Squares of differential operators for a quartic dispersion

(a) On the line, with p = −i d/dx, let H = p⁴ + (1/2)p² + x⁴. Enclose E₀, the infimum of ⟨H⟩.
(b) As in (a), with H = p⁴ + (1/2)p² + 3x⁴.
(c) As in (a), with H = p⁴ + (1/2)p² + 4x⁴.

Bounds are rounded outwards (lower ones down, upper ones up). Gaps and percentages come from the rounded numbers as printed.

(a) H is real, so take ψ real. Products are reduced by parts: ∫fψψ′ = −½∫f′ψ², ∫fψ′ψ″ = −½∫f′ψ′² and ∫fψψ″ = ∫(½f″ψ² − fψ′²).

The squares
  ‖ψ″ + (1/4)ψ‖² = ⟨p⁴ − (1/2)p² + 1/16⟩
  ‖x²ψ − (1/2)ψ‖² = ⟨x⁴ − x² + 1/4⟩
  ‖ψ′ + xψ‖² = ⟨p² + x² − 1⟩
add up to ⟨H − 11/16⟩, so E₀ ≥ 11/16 > 0.687.

Mixing xψ′ into the squares does better:
  ‖ψ″ + x²ψ + (7/5)xψ′ + (16/25)ψ‖² = ⟨p⁴ − (1/25)px²p − (67/25)p² + x⁴ − (73/25)x² + 946/625⟩
  (1/25)‖xψ′ + (3/5)ψ‖² = ⟨(1/25)px²p − 6/625⟩
  (159/50)‖ψ′ + (152/159)xψ‖² = ⟨(159/50)p² + (11552/3975)x² − 76/25⟩
  (11/795)‖xψ‖² = ⟨(11/795)x²⟩
These add up to ⟨H − 192/125⟩, so E₀ ≥ 192/125 = 1.536.

The state e^(−x²/2) has ⟨p⁴⟩ = 3/4, ⟨p²⟩ = 1/2 and ⟨x⁴⟩ = 3/4, so E₀ ≤ 3/4 + 1/4 + 3/4 = 7/4 = 1.75.

The state (1 + x²/3)e^(−2x²/3) has ⟨p⁴⟩ = 140/249, ⟨p²⟩ = 110/249 and ⟨x⁴⟩ = 4833/5312, so E₀ ≤ 140/249 + 55/249 + 4833/5312 = 8993/5312 < 1.693.

So 1.536 ≤ E₀ ≤ 1.693, a gap of 9.6% of the height above the least value of H's Weyl symbol (1.64). Numerically (uncertified) E₀ ≈ 1.6446. On the same scale the lower bounds 0.687 and 1.536 miss it by 58% and 6.6%, and the upper bounds 1.750 and 1.693 by 6.4% and 3.0%.

(b) The squares
  ‖ψ″ + (3/4)ψ‖² = ⟨p⁴ − (3/2)p² + 9/16⟩
  3‖x²ψ − (1/3)ψ‖² = ⟨3x⁴ − 2x² + 1/3⟩
  2‖ψ′ + xψ‖² = ⟨2p² + 2x² − 2⟩
add up to ⟨H − 53/48⟩, so E₀ ≥ 53/48 > 1.104.

Mixing xψ′ into the squares does better:
  ‖ψ″ + (69/40)x²ψ + (37/20)xψ′ + (9/10)ψ‖² = ⟨p⁴ − (11/400)px²p − (73/20)p² + (4761/1600)x⁴ − (207/32)x² + 519/200⟩
  (39/1600)‖x²ψ + (14/39)xψ′ − (44/39)ψ‖² = ⟨(49/15600)px²p + (39/1600)x⁴ − (13/160)x² + 319/7800⟩
  (19/780)‖xψ′ − (4/19)ψ‖² = ⟨(19/780)px²p + 23/3705⟩
  (83/20)‖ψ′ + (104/83)xψ‖² = ⟨(83/20)p² + (2704/415)x² − 26/5⟩
  (57/1660)‖xψ‖² = ⟨(57/1660)x²⟩
These add up to ⟨H − 243/95⟩, so E₀ ≥ 243/95 > 2.557.

The state e^(−2x²/3) has ⟨p⁴⟩ = 4/3, ⟨p²⟩ = 2/3 and ⟨x⁴⟩ = 27/64, so E₀ ≤ 4/3 + 1/3 + 81/64 = 563/192 < 2.933.

The state (1 + x²/2)e^(−x²) has ⟨p⁴⟩ = 105/83, ⟨p²⟩ = 55/83 and ⟨x⁴⟩ = 537/1328, so E₀ ≤ 105/83 + 55/166 + 1611/1328 = 3731/1328 < 2.810.

So 2.557 ≤ E₀ ≤ 2.810, a gap of 9.2% of the height above the least value of H's Weyl symbol (2.75). Numerically (uncertified) E₀ ≈ 2.7471. On the same scale the lower bounds 1.104 and 2.557 miss it by 60% and 6.9%, and the upper bounds 2.933 and 2.810 by 6.8% and 2.3%.

(c) The squares
  ‖ψ″ + (4/5)ψ‖² = ⟨p⁴ − (8/5)p² + 16/25⟩
  4‖x²ψ − (7/20)ψ‖² = ⟨4x⁴ − (14/5)x² + 49/100⟩
  (21/10)‖ψ′ + (8/7)xψ‖² = ⟨(21/10)p² + (96/35)x² − 12/5⟩
  (2/35)‖xψ‖² = ⟨(2/35)x²⟩
add up to ⟨H − 127/100⟩, so E₀ ≥ 127/100 = 1.27.

Mixing xψ′ into the squares does better:
  ‖ψ″ + 2x²ψ + 2xψ′ + ψ‖² = ⟨p⁴ − 4p² + 4x⁴ − 8x² + 3⟩
  (9/2)‖ψ′ + (4/3)xψ‖² = ⟨(9/2)p² + 8x² − 6⟩
These add up to ⟨H − 3⟩, so E₀ ≥ 3.

The state e^(−3x²/4) has ⟨p⁴⟩ = 27/16, ⟨p²⟩ = 3/4 and ⟨x⁴⟩ = 1/3, so E₀ ≤ 27/16 + 3/8 + 4/3 = 163/48 < 3.396.

The state (1 + x²/2)e^(−x²) has ⟨p⁴⟩ = 105/83, ⟨p²⟩ = 55/83 and ⟨x⁴⟩ = 537/1328, so E₀ ≤ 105/83 + 55/166 + 537/332 = 1067/332 < 3.214.

So 3.000 ≤ E₀ ≤ 3.214, a gap of 6.8% of the height above the least value of H's Weyl symbol (3.15). Numerically (uncertified) E₀ ≈ 3.1463. On the same scale the lower bounds 1.270 and 3.000 miss it by 60% and 4.6%, and the upper bounds 3.396 and 3.214 by 7.9% and 2.1%.